Consistent marginals for the spin-1 XXZ J₁–J₂ chain with a field along x

Each site n ∈ ℤ has a spin Sₙ of length 1 (ħ = 1), and

H = Σₙ [SˣₙSˣₙ₊₁ + SʸₙSʸₙ₊₁ + 0.5 (SᶻₙSᶻₙ₊₁ + SᶻₙSᶻₙ₊₂) + SˣₙSˣₙ₊₂ + SʸₙSʸₙ₊₂ − 1.5 Sˣₙ].

Bound the ground-state energy per site, e, by requiring a cluster's density matrix to look translation invariant.

Gaps and percentages come from the printed, rounded numbers, unless stated otherwise.

On S₁S₂S₃, sharing each term equally among its copies gives

K = (1/2) (Sˣ₁Sˣ₂ + Sʸ₁Sʸ₂ + Sˣ₂Sˣ₃ + Sʸ₂Sʸ₃ + Sᶻ₁Sᶻ₃) + (1/4) (Sᶻ₁Sᶻ₂ + Sᶻ₂Sᶻ₃) + Sˣ₁Sˣ₃ + Sʸ₁Sʸ₃ − (1/2) (Sˣ₁ + Sˣ₂ + Sˣ₃),

whose translates add up to H. The lowest of the 27 levels of K is −2.1871. So e ≥ −2.188 (bounds are verified and rounded outwards). Averaged over translations, the true state has the same reduced density matrix (marginal) on S₁S₂ and S₂S₃, and minimizing ⟨K⟩ under that condition raises the bound to −1.839. To see what matters, each row below requires one more operator to have the same mean on all its copies in the cluster. Each was picked for its gain and simplicity, from up to 13 tried at that step.

operator | copies' means in the previous optimal density matrix | e ≥ | part of the full gain so far | lost if only this row is dropped (from unrounded values)
Sˣₙ | 0.00, 1.00, 0.00 | −1.893 | 85% | under 0.1%
(Sˣₙ)² | 0.66, 0.92, 0.66 | −1.851 | 97% | 12%
(Sᶻₙ)² | 0.598, 0.630, 0.598 | −1.850 | 97% | 0.2%
Sˣₙ(Sˣₙ₊₁)² | 0.137, 0.173 | −1.850 | 97% | 2%
(Sˣₙ)²Sˣₙ₊₁ | 0.174, 0.102 | −1.842 | 99% | 2%

The multipliers of these conditions add terms that cancel between translates. Rounded, they give the certificate

K′ = 0.5 (Sˣ₁Sˣ₂ + Sʸ₁Sʸ₂) + 0.5 (Sˣ₂Sˣ₃ + Sʸ₂Sʸ₃) + 0.25 Sᶻ₁Sᶻ₂ + 0.25 Sᶻ₂Sᶻ₃ + Sˣ₁Sˣ₃ + Sʸ₁Sʸ₃ + 0.5 Sᶻ₁Sᶻ₃ − 0.5 Sˣ₁ − 0.5 Sˣ₂ − 0.5 Sˣ₃ − 0.1 (Sˣ₁)² + 0.2 (Sˣ₂)² − 0.1 (Sˣ₃)² − 0.2 Sˣ₁(Sˣ₂)² + 0.2 Sˣ₂(Sˣ₃)² + 0.2 (Sˣ₁)²Sˣ₂ − 0.2 (Sˣ₂)²Sˣ₃.

The multiplier of (Sᶻₙ)² rounds to zero. The lowest of the 27 levels of K′ is −1.8491. So e ≥ −1.850. The last row's −1.842 uses the multipliers before rounding, and the full −1.839 uses all the conditions, in separate certificates.

Matrix-product states of bond dimension χ give e ≤ −1.316 (χ = 2), −1.386 (χ = 4), −1.401 (χ = 8), −1.431 (χ = 16) and −1.449 (χ = 32). The best product state found has −1.268, so the correlation energy is about 0.181. The table's three lower bounds impose no condition, equal means for the terms of H, and equal marginals. The gap from the third to −1.449 is given relative to the correlation energy.

cluster | states | no condition | terms of H | marginals | gap | time
S₁S₂S₃ | 27 | −2.188 | −1.893 | −1.839 | 215% | 0.4 s
S₁…S₄ | 81 | −1.907 | −1.768 | −1.709 | 144% | 0.1 s

Hence −1.709 ≤ e ≤ −1.449. The lower bound comes from the marginals on S₁…S₄, by a separate certificate that is not printed. On S₁…S₄, operators outside H close 18% of the gap left at −1.768.

uncertified mean (a selection) | optimum on 3 spins | on 4 | trial state
SˣₙSˣₙ₊₁ + SʸₙSʸₙ₊₁ | −0.266 | −0.082 | −0.265
SᶻₙSᶻₙ₊₁ | −0.122 | −0.030 | −0.077
SˣₙSˣₙ₊₂ + SʸₙSʸₙ₊₂ | −1.079 | −1.211 | −0.792
SᶻₙSᶻₙ₊₂ | −0.476 | −0.504 | −0.162
Sˣₙ | 0.130 | 0.099 | 0.182
(Sˣₙ)² | 0.681 | 0.682 | 0.754
(Sᶻₙ)² | 0.627 | 0.591 | 0.526
Sˣₙ(Sˣₙ₊₁)² | 0.129 | 0.074 | 0.147

The optimum has entropy 1.50 bits on S₁S₂S₃ but 2.80 on S₁S₂, a drop that no translation-invariant state can have. On S₁…S₄ the drop is 1.0 bits.

With coefficient g on O = Sˣₙ, equal marginals within S₁…S₄ and freshly optimized trial states with χ ≤ 16 give:

g | e ≥ | e ≤ | product state | gap | ⟨O⟩ at the optimum | in the trial state
−0.375 | −1.687 | −1.310 | −1.134 | 214% | 0.001 | 0.023
−0.75 | −1.688 | −1.330 | −1.161 | 212% | 0.003 | 0.082
−1.5 | −1.709 | −1.431 | −1.268 | 171% | 0.099 | 0.198
−2.25 | −1.835 | −1.643 | −1.454 | 102% | 0.237 | 0.331
−3 | −2.048 | −1.901 | −1.758 | 103% | 0.397 | 0.371